A strict-correlation bound on the ground state of five electrons hopping on 12 sites of a body-centred cubic lattice

A finite lattice model has five spin-polarized electrons, at most one per site. With coordinates in units of 1/√3, the sites are A (3,4,0), B (2,1,1), C (2,3,1), D (4,3,1), E (2,5,1), F (1,2,2), G (1,4,2), H (3,4,2), J (0,1,3), K (2,3,3), L (2,5,3), M (1,0,4). The Coulomb pair energy 60/r is rounded to w = 60, 52, 37, 31, 30, 26, 24, 23, 21, 20, 18, 17 at squared distances r² = 1, 4/3, 8/3, 11/3, 4, 16/3, 19/3, 20/3, 8, 9, 35/3, 12. A trap 12r² around C gives the rounded site energies v = A 12, B 16, C 0, D 16, E 16, F 12, G 12, H 12, J 48, K 16, L 32, M 76. With n_i counting the particles on site i, the Hamiltonian is Ĥ = T + Σ v_i n_i + W, where W is the total repulsion and T hops with amplitude −t = −5 along the bonds AC, AD, AE, BF, CF, CG, CH, DH, EG, EH, FJ, FK, GK, GL, HK, HL, JM. E₀ is its lowest eigenvalue.

Bounds are rounded outwards (lower ones down, upper ones up). Gaps come from the printed numbers.

The pair energies are
   B  C  D  E  F  G  H  J  K  L  M
A 31 60 60 60 30 37 52 20 31 31 17
B    52 37 26 60 31 31 37 37 23 31
C       52 52 60 60 60 30 52 37 24
D          37 31 31 60 21 37 30 20
E             31 60 60 21 37 52 18
F                52 37 60 60 31 37
G                   52 31 60 60 23
H                      24 60 60 21
J                         37 23 60
K                            52 31
L                               20

Upper bounds. Without hopping, the best configuration (list of occupied sites) is BDEJL, with repulsion 37 + 26 + 37 + 23 + 37 + 21 + 30 + 21 + 52 + 23 = 307 and site energy 128, so E₀ ≤ 435. A trial vector from diagonalizing 792 states gives E₀ ≤ 419.00, with ⟨n⟩ = A 0.39, B 0.97, C 0.03, D 0.90, E 0.60, F 0.08, G 0.34, H 0.07, J 0.85, K 0.09, L 0.59, M 0.10 (rounding makes them total 5.01). Gaps are relative to the 16.00 that hopping gains.

Lower bounds. For any potential u, Ĥ = (T + Σ (v_i + u_i) n_i) + (W − Σ u_i n_i). The first part describes free fermions, and is at least the sum of its lowest filled levels, which are rounded down here. The second is classical, and is at least its minimum over the 792 configurations.
1. Take u = 0. The filled levels sum to −7.81 + 5.51 + 6.96 + 9.46 + 11.60 = 25.72. The classical minimum is 293, at ABJLM. So E₀ ≥ 318.72 (gap 627%).
2. Take u = −v, which leaves bare hopping. The filled levels sum to −16.95 − 9.06 − 5.92 − 3.79 − 2.58 = −38.30. The classical minimum is 307 + 128 = 435, at BDEJL. So E₀ ≥ 396.70 (gap 139%).
3. Take the mean field of the trial occupations, Σ_{j≠i} w_ij ⟨n_j⟩, rounded and shifted: u = (64, 16, 120, 25, 48, 101, 71, 110, 0, 84, 31, 28). The filled levels sum to 31.68 + 39.93 + 47.18 + 59.63 + 62.65 = 241.07. The classical minimum is 398 − 423 = −25, at ACFHM. So E₀ ≥ 216.07 (gap 1268%).
4. Maximize over u, which is Kohn–Sham theory with the strictly correlated functional, and round: u = (66, 55, 94, 61, 62, 71, 70, 71, 20, 65, 45, 0). The filled levels sum to 63.57 + 65.11 + 69.45 + 72.47 + 76.53 = 347.13. The classical minimum is 344 − 280 = 64, at ABCJL (tied with ABDGJ, ABGHJ, ABGHM, ADFLM, BDEFL, BDEGJ, BDEJK and BDEJL). So E₀ ≥ 411.13 (gap 49%).

Before u is rounded, mixtures of the free ground states and of the classical minima share one density, A 0.46, B 0.85, C 0.05, D 0.69, E 0.54, F 0.19, G 0.31, H 0.26, J 0.79, K 0.17, L 0.52, M 0.17 (uncertified). The determinant of the filled levels is itself a trial state, with energy at most 427.5. The gap of 7.87 has two sources: the trial vector lies 3.96 above step 4's sum of levels and 3.91 above its classical minimum. Eight of the vector's likeliest configurations are
configuration | repulsion W | Σu | W − Σu above its minimum | probability
BDEJL | 307 | 243 | 0 | 0.262
ABDJL | 313 | 247 | 2 | 0.139
BDEGJ | 332 | 268 | 0 | 0.122
ABDGJ | 336 | 272 | 0 | 0.095
BDEJK | 327 | 263 | 0 | 0.050
BDELM | 294 | 223 | 7 | 0.025
BDGJL | 324 | 251 | 9 | 0.023
ABEJL | 324 | 248 | 12 | 0.020

Changing the hopping, with u optimized anew and each gap relative to that hopping's gain:
t | E₀ ≥, with u = 0 | E₀ ≥, best u | E₀ ≤ | gap
1 | 339.0 | 433.04 | 433.98 | 92%
3 | 329.8 | 423.40 | 427.92 | 64%
5 | 318.7 | 411.13 | 419.00 | 49%
10 | 288.1 | 377.35 | 390.74 | 30%
30 | 156.5 | 230.66 | 252.17 | 12%
100 | −357.5 | −299.81 | −274.87 | 3.5%